A moment hierarchy for spins 1/2 on a polyhedron of 3 triangles, 3 quadrilaterals, 3 pentagons and 3 hexagons

All 17 sites have spin s = 1/2. H = Σ J Sᵢ·Sⱼ over 27 bonds:
J = 1 on the path 1–2–…–17, 1–4, 1–10, 2–15, 3–15, 5–9, 6–17, 7–16, 8–12, 11–14, 13–15, 15–17
It has 131,072 states and 6 site symmetries. Enclose its ground-state energy E₀.

Bounds are rounded outwards (lower ones down, upper ones up). Gaps and percentages come from the printed bounds.

Luttinger–Tisza. As a matrix, J + diag(μ) ⪰ 0 for μ = 2.63 on {1,4,6,7,11,12}, 2.05 on {2,3,13,14,16,17}, 2.38 on {5,8,10}, 2.03 on {9} and 2.57 on {15}. Then H + ½Σ μSᵢ² is a sum of squares, and E₀ ≥ −½Σ μ s(s+1) = −½(6×2.63×0.75 + 6×2.05×0.75 + 3×2.38×0.75 + 2.03×0.75 + 2.57×0.75) ≥ −14.9325. With s² instead, unentangled states have ⟨H⟩ ≥ −4.9775.

Or split H into solvable pieces and their symmetry images, and add up the minima. S(A) sums the spins on the sites A:
  0.5 S₁·S(2,4,10) ≥ −0.5×(1/2)×(3/2 + 1) = −0.625 [6 images]
  S₉·S(5,8,10) ≥ −(1/2)×(3/2 + 1) = −1.25
  0.5 S₁·S(2,10) ≥ −0.5×(1/2)×(1 + 1) = −0.5; likewise S₄·S(3,5), S₆·S(5,17), S₇·S(8,16), S₁₁·S(10,14) and S₁₂·S(8,13)
  0.5 S(2,3,15)² ≥ 0.5×(1/2)×(3/2) = 0.375; likewise S(13,14,15)² and S(15,16,17)²
Pairs in several pieces get their full J: 2×0.5 = 1 on 1–2, 1–4, 1–10 (and pairs equivalent by symmetry). Subtract the squares' s(s+1) terms, 4.5×0.75 = 3.375. So E₀ ≥ −6×0.625 − 1.25 − 6×0.5 + 3×0.375 − 3.375 = −10.25. Luttinger–Tisza's optimum would make 0.5 S(2,3,15)² ≈ 0.01, below its minimum.

Singlets on 1–2, 3–15, 4–5, 6–17, 7–16, 8–9, 11–14, 12–13 give E₀ ≤ −8×0.75 = −6.

Matrix-product states of spin 1/2 keeping 10, 30, 100 and 126 multiplets (2 s) certify E₀ ≤ −8.4494, −8.4968, −8.4990 and −8.4990. From below, minimize ⟨H⟩ over moments that obey ⟨O†O⟩ ≥ 0 for O in a growing span of operators, and two commutator conditions that any ground state meets. Quadratics are Sᵢ·Sⱼ, Sᵢ×Sⱼ and the symmetric traceless tensors SᵢᵃSⱼᵇ. Gaps are relative to the best trial energy, −8.4990:
  the identity and the 17 spins, which is Luttinger–Tisza with the best μ (28 moments, <0.1 s): E₀ ≥ −14.9202, gap 76%
  + quadratics on the 27 bonds (182 moments, 0.1 s): E₀ ≥ −9.3815, gap 10%
  + quadratics on 75 pairs within distance 2 (921 moments, 1 s): E₀ ≥ −9.0451, gap 6.4%
  + quadratics on all 136 pairs (1260 moments, 4 s): E₀ ≥ −8.8275, gap 3.9%
  + ⟨[H, Sᵢ·Sⱼ×Sₖ]⟩ = 0 (1260 moments, 3 s): E₀ ≥ −8.7938, gap 3.5%
  + ⟨[O†, [H, O]]⟩ ≥ 0 (1260 moments, 11 s): E₀ ≥ −8.7721, gap 3.2%
  + Sᵢ(Sⱼ·Sₖ) and Sᵢ·Sⱼ×Sₖ on connected sites (3624 moments, 35 s): E₀ ≥ −8.5734, gap 0.88%
So −0.50432 ≤ E₀/17 ≤ −0.49994. Entanglement gains at least −4.9775 + 8.499 = 3.5215, and the enclosure's width, 0.0744, is 2.1% of that.

The quadratics gain 6.0927 in reaching −8.8275. That bound falls to −8.9679 (2% of the gain lost) without Sᵢ·Sⱼ, falls to −8.9741 (2% of the gain lost) without Sᵢ×Sⱼ and falls to −8.8448 (under 1% of the gain lost) without the tensors.

Uncertified mean ⟨Sᵢ·Sⱼ⟩ in the last relaxation (trial state in brackets), for 42 of the 136 pairs:
  distance 1: −0.504 (−0.524) on 6 pairs like 1–2, −0.279 (−0.278) on 3 pairs like 1–4, −0.308 (−0.281) on 6 pairs like 1–10, −0.279 (−0.247) on 3 pairs like 2–3, −0.170 (−0.176) on 6 pairs like 2–15, −0.334 (−0.346) on 3 pairs like 5–9
  distance 2: 0.170 (0.165) on 6 pairs like 1–3
  distance 3: −0.027 (−0.017) on 6 pairs like 1–6
  distance 4: 0.034 (0.034) on 3 pairs like 1–7
The pieces' gap of 21% arises as the trial state's unrounded correlations give 0.5 S₁·S(2,4,10) ≈ −0.54 against −0.625, S₉·S(5,8,10) ≈ −1.04 against −1.25, 0.5 S₁·S(2,10) ≈ −0.40 against −0.5 and 0.5 S(2,3,15)² ≈ 0.53 against 0.375.

With ⟨H⟩ at most the trial energy, quadratics and commutators certify that in any ground state ⟨Sᵢ·Sⱼ⟩, averaged over the 6 pairs like 2–15, is in [−0.239, −0.082], out of [−0.75, 0.25]. Likewise S(S+1) ≤ 2.8, so the total spin is 1/2.